A two-dimensional donor with Rashba and Dresselhaus couplings, in a Zeeman field

In effective atomic units, H = ½p² + 2σ_xp_y − 0.25σ_z − 1/r, with Pauli matrices σ. The Rashba and Dresselhaus constants are 1 and 1, with x along [110]. Enclose E, the second level with J_z = L_z + σ_z/2 ≡ 1/2 mod 2, in the 2D continuum.

Bounds, including intermediate ones, are rounded outwards (lower ones down, upper ones up). Gaps and percentages come from the printed numbers.

Without the attraction, H₀ has the lowest band ½p² − √((2p_y)² + 0.25²). At its minimum the spin makes an angle with the field whose cosine is 0.0625, and the energy is E₀ = −2²/2 − 0.25²/8 = −257/128.

Giving 0.125p² to the attraction puts its second level in this sector, n = 3/2, at −(2/9)/0.25. Then the band of H₀ − 0.125p² starts at −2²/1.5 − 0.75·0.25²/8 ≥ −2.6726. Together, E ≥ −3.5615.

To prove E ≥ ε, show that H − ε has at most one negative eigenvalue. For a share t of the kinetic energy, write H − ε = [t(p² + λ²)/2 − 1/r] + W. The bracket is diagonal in the Sturmians, which are Coulomb functions with the common exponent λ and ⟨1/r⟩ = 1. Its entries are tλn − 1, with n = radial nodes + |m| + ½, so only the first few are negative. If W ≥ 0, then W ≥ WP(PWP)⁻¹PW for any projector P (Aronszajn), and with P on a few Sturmians that leaves a finite matrix.

Now P takes all Sturmians with n ≤ N. The upper bound is Rayleigh–Ritz's in the same shells, with its own λ, and both are checked in interval arithmetic.
N | functions | λ | t | lower | upper | gap/binding | seconds, given λ
3/2 | 4 | 2.4 | 0.19 | −3.03 | −0.4 | 11 | 0.01
5/2 | 9 | 2.4 | 0.15 | −2.80 | −1.1 | 7.4 | 0.009
9/2 | 25 | 2.4 | 0.096 | −2.52 | −1.84 | 3.0 | 0.01
13/2 | 49 | 2 | 0.089 | −2.39 | −2.08 | 1.3 | 0.01
19/2 | 100 | 2 | 0.068 | −2.295 | −2.193 | 0.44 | 0.02
27/2 | 196 | 2 | 0.058 | −2.249 | −2.2291 | 0.086 | 0.04
39/2 | 400 | 2 | 0.056 | −2.23856 | −2.23746 | 0.0048 | 0.2
49/2 | 625 | 2 | 0.055 | −2.238036 | −2.237952 | 3.6e-4 | 0.5
The binding energy obeys 0.230139 ≤ E₀ − E ≤ 0.230224, and relative gaps use its lower end. The earlier lower bound falls short of the best upper one by 575% (shared kinetic energy).

Keeping only the lowest angular momenta, at N = 27/2 and the same λ, with t searched afresh:
max abs(m) | its weight in ψ at N = 49/2 (uncertified) | lower | upper
0 | 0.1210 | −3.8 | −0.4
1 | 0.1315 | −3.07 | −1.41
2 | 0.1378 | −2.76 | −1.87
3 | 0.1215 | −2.62 | −2.05
4 | 0.1269 | −2.52 | −2.139

The best Ritz function's moments (uncertified) are ⟨1/r⟩ ≈ 0.465, ⟨r⟩ ≈ 3.15, ⟨σ_xp_y⟩ ≈ −1.98 and ⟨σ_z⟩ ≈ 0.0976.

Other levels, bounded the same way:
sector | level | lower | upper | level − E ≥ | ≤
J_z ≡ −1/2 mod 2 | 1 | −3.91979 | −3.91977 | −1.68184 | −1.68173
J_z ≡ 1/2 mod 2 | 1 | −4.09622 | −4.09621 | −1.85827 | −1.85817

Varying the Zeeman field:
Zeeman field | E₀ | binding at least | at most
0 | −2 | 0.2217 | 0.2230
0.125 | −1025/512 | 0.2254 | 0.2267
0.25 | −257/128 | 0.23013 | 0.23023
0.5 | −65/32 | 0.23943 | 0.24024
1 | −2.125 | 0.26501 | 0.26528